Density-matrix bounds for the ketenyl radical (HCCO) as the C1–C2 bond stretches, (9e, 8o)

The model geometry is linear, with these bond lengths in Å: C1–C2 1.27; C2–O 1.18; C1–H 1.07. From there C1–C2 is set to r = 1.1, 1.27, 1.5, 1.8, 2.2, 2.5 and 3.2 Å, the pieces moving rigidly. At each point H is the Coulomb Hamiltonian of 9 electrons in the 8 natural orbitals of a ²B₁ CASSCF/def2-SVP solution, with 6 inner orbitals (6 a₁) kept full. This finite model is defined by its integrals in double precision, and its lower bounds say nothing about the continuum.

Orbitals at 1.27 Å (C2v labels; main atomic weights):
1 (a₁): σ(C1–C2); C1 2p 31%, C2 2p 26%, C2 2s 24%
2 (b₂): π(C2–O); O 2p 65%, C2 2p 30%
3 (b₂): mixed π; C1 2p 62%, O 2p 21%
4 (b₁): π(C2–O); O 2p 53%, C2 2p 39%
5 (b₁): mixed π; C1 2p 63%, O 2p 29%
6 (b₂): π*(C1–C2, C2–O); C2 2p 53%, C1 2p 34%
7 (b₁): π*(C1–C2, C2–O); C2 2p 52%, C1 2p 28%
8 (a₁): σ*(C1–C2); C2 2s 41%, C1 2s 34%

E(r) is H's lowest doublet eigenvalue, in millihartree (mEh) from −150.945 hartree. The correlation energy will mean its depth below Φ, the high-spin determinant of these orbitals with most weight in that state. How do the lower bounds hold up along this path, and what do they prove about its shape?

Energy bounds are rounded outwards (lower ones down, upper ones up). The gaps and percentages that follow come from the printed numbers.

⟨H⟩ is linear in the one- and two-electron density matrices (the moments), so its minimum under conditions that every state obeys is a lower bound, here certified in interval arithmetic. The minimizing moments are called the optimum. With annihilators a, occupations n = a†a and their total N, ⟨B†B⟩ ≥ 0 for any linear combination B of monomials aa (D), a†a† (Q) or a†a (G). For aaa (T1) or a†aa (T2), the three-electron terms cancel in ⟨B†B + BB†⟩ ≥ 0. With S_z = S = 1/2, the sum rules are ⟨X(N↑ − 5)⟩ = ⟨X(N↓ − 4)⟩ = ⟨XS₊⟩ = 0 for X = 1 or a†a.

Full CI gives the trial state Ψ (²B₁), which is numerically exact, so the gaps below are the lower bounds' own slack.
r | natural occupations | weight of Φ | correlation energy | E ≤
1.1 Å | 1.99 1.98 1.96 1.94 1.01 0.05 0.05 0.01 | 0.93 | 106 | −58.387
1.27 Å | 1.98 1.98 1.95 1.94 1.00 0.07 0.06 0.02 | 0.91 | 120 | −120.074
1.5 Å | 1.97 1.97 1.94 1.92 1.00 0.11 0.07 0.04 | 0.89 | 136 | −75.431
1.8 Å | 1.97 1.93 1.92 1.83 0.99 0.18 0.10 0.08 | 0.81 | 166 | 32.37
2.2 Å | 1.98 1.95 1.95 1.87 1.00 0.13 0.06 0.06 | 0.88 | 120 | 44.192
2.5 Å | 1.98 1.95 1.95 1.91 1.00 0.09 0.06 0.06 | 0.90 | 115 | 5.830
3.2 Å | 1.99 1.95 1.95 1.93 1.00 0.07 0.06 0.06 | 0.91 | 112 | −20.831

Lower bounds, with each gap as a share of the correlation energy:
r | DQ | DQG | DQG+T1 | DQG+T1+T2
1.1 Å | −489 (406%) | −77.90 (18%) | −67.35 (8.5%) | −58.942 (0.52%)
1.27 Å | −671 (459%) | −143.8 (20%) | −131.06 (9.2%) | −120.843 (0.64%)
1.5 Å | −834 (558%) | −104.6 (21%) | −88.51 (9.6%) | −76.754 (0.97%)
1.8 Å | −1078 (669%) | −4.8 (22%) | 14.85 (11%) | 29.47 (1.7%)
2.2 Å | −1299 (1119%) | 31.16 (11%) | 38.60 (4.7%) | 43.297 (0.75%)
2.5 Å | −1393 (1216%) | −2.91 (7.6%) | 1.81 (3.5%) | 5.046 (0.68%)
3.2 Å | −1558 (1372%) | −27.00 (5.5%) | −23.99 (2.8%) | −21.582 (0.67%)
mean seconds | 0.4 | 0.6 | 1.2 | 9.4

Next is the DQG optimum, uncertified. An eigenvalue is the least value of a condition's mean square over B with coefficients of norm 1 (– if above −10⁻⁵). At 1.1 Å, 1.27 Å, 1.5 Å and 1.8 Å another doublet is so close that the optimum may resemble a mixture of states.
r | DQG gap | largest difference from Ψ's occupations | T1 eigenvalue | T2 eigenvalue | gap closed by T1
1.1 Å | 19.513 | 0.41 | −0.015 | −0.016 | 54%
1.27 Å | 23.726 | 0.39 | −0.018 | −0.019 | 54%
1.5 Å | 29.169 | 0.37 | −0.021 | −0.027 | 55%
1.8 Å | 37.17 | 0.30 | −0.032 | −0.040 | 53%
2.2 Å | 13.032 | 0.047 | −0.025 | −0.036 | 57%
2.5 Å | 8.74 | 0.016 | −0.020 | −0.055 | 54%
3.2 Å | 6.169 | 0.0088 | −0.015 | −0.053 | 49%

At 1.27 Å, Ψ has the leading weights |22221000⟩ 0.913, |22211010⟩ 0.014, |22021200⟩ 0.011 (digits are occupations of that point's natural orbitals, in order). The DQG optimum violates T1, for example on orbitals 4 [π(C2–O)], 5 [mixed π] and 7 [π*(C1–C2, C2–O)]. For B = a₇↓a₅↓a₄↓ (braces are anticommutators), {B†, B} = n₄↓n₅↓n₇↓ + (1−n₄↓)(1−n₅↓)(1−n₇↓) = 1 − n₄↓ − n₅↓ − n₇↓ + n₄↓n₅↓ + n₄↓n₇↓ + n₅↓n₇↓ has the mean 0.001 in Ψ, but −0.017 in that optimum. Alone, this inequality gives E ≥ −142.4, closing 5.9% of the gap.

That optimum also violates T2, for example on orbitals 3 [mixed π] and 6, 7 [π*(C1–C2, C2–O)]. For B = a†₇↓a₆↓a₃↓, {B†, B} = n₃↓n₆↓(1−n₇↓) + (1−n₃↓)(1−n₆↓)n₇↓ = n₇↓ + n₃↓n₆↓ − n₃↓n₇↓ − n₆↓n₇↓ has the mean 0.009 in Ψ, but −0.006 in that optimum. Alone, this inequality gains next to nothing.

At 1.8 Å, where the DQG gap is largest in mEh, Ψ has the leading weights |22221000⟩ 0.813, |22201200⟩ 0.036, |22111110⟩ 0.028. The DQG optimum violates T1, for example on orbitals 2 [π(C2–O)], 5 [C1 2pπ] and 8 [π*(C1–C2, C2–O)]. For B = a₈↓a₅↓a₂↓, {B†, B} = n₂↓n₅↓n₈↓ + (1−n₂↓)(1−n₅↓)(1−n₈↓) = 1 − n₂↓ − n₅↓ − n₈↓ + n₂↓n₅↓ + n₂↓n₈↓ + n₅↓n₈↓ has the mean 0.001 in Ψ, but −0.018 in that optimum. Alone, this inequality gives E ≥ −4.5, closing 0.8% of the gap.

That optimum also violates T2, for example on orbitals 4 [π(C1–C2)], 5 [C1 2pπ] and 8 [π*(C1–C2, C2–O)]. For B = a†₄↓a₈↑a₅↑, {B†, B} = (1−n₄↓)n₅↑n₈↑ + n₄↓(1−n₅↑)(1−n₈↑) = n₄↓ − n₄↓n₅↑ − n₄↓n₈↑ + n₅↑n₈↑ has the mean 0.009 in Ψ, but −0.013 in that optimum. Alone, this inequality gains next to nothing.

At 3.2 Å, Ψ has the leading weights |22221000⟩ 0.908, |22201200⟩ 0.032, |21121011⟩ 0.021. The DQG optimum violates T1, for example on orbitals 2 [π(C2–O)], 4 [σ on C1] and 6 [C1 2pπ]. Take B₁ = a₄↓a₄↑a₂↓ and B₂ = a₆↓a₆↑a₂↓.
rounded mean of | Ψ | DQG
{B₁†, B₁} = n₂↓n₄↑n₄↓ + (1−n₂↓)(1−n₄↑)(1−n₄↓) = 1 − n₂↓ − n₄↑ − n₄↓ + n₂↓n₄↑ + n₂↓n₄↓ + n₄↑n₄↓ | 0.940 | 0.978
{B₂†, B₂} = n₂↓n₆↑n₆↓ + (1−n₂↓)(1−n₆↑)(1−n₆↓) | 0.059 | 0.020
{B₁†, B₂} = [n₂↓ + (1−n₂↓)]a†₄↑a†₄↓a₆↓a₆↑ = a†₄↑a†₄↓a₆↓a₆↑ | −0.182 | −0.184
In the last column the cross term's size exceeds the Cauchy–Schwarz limit √(0.978×0.020) = 0.140. For B = B₁ + 4B₂, ⟨B†B + BB†⟩ = 0.978 + 16×0.020 − 8×0.184 = −0.174, against 0.428 in Ψ. Alone, this 2×2 block gains next to nothing.

One point's lower bound and another's upper bound enclose E(3.2 Å) − E(1.27 Å), which the trial energies put at 99.243.
conditions | at least | at most | width over that
DQG | −27.00 − (−120.074) = 93.074 | −20.831 − (−143.8) = 122.969 | 30%
DQG+T1 | −23.99 − (−120.074) = 96.084 | −20.831 − (−131.06) = 110.229 | 14%
DQG+T1+T2 | −21.582 − (−120.074) = 98.492 | −20.831 − (−120.843) = 100.012 | 1.5%
DQG proves that 1.27 Å is the lowest of these points in this orbital space, whereas DQ cannot rule out 1.1 Å, 1.5 Å, 1.8 Å, 2.2 Å, 2.5 Å or 3.2 Å.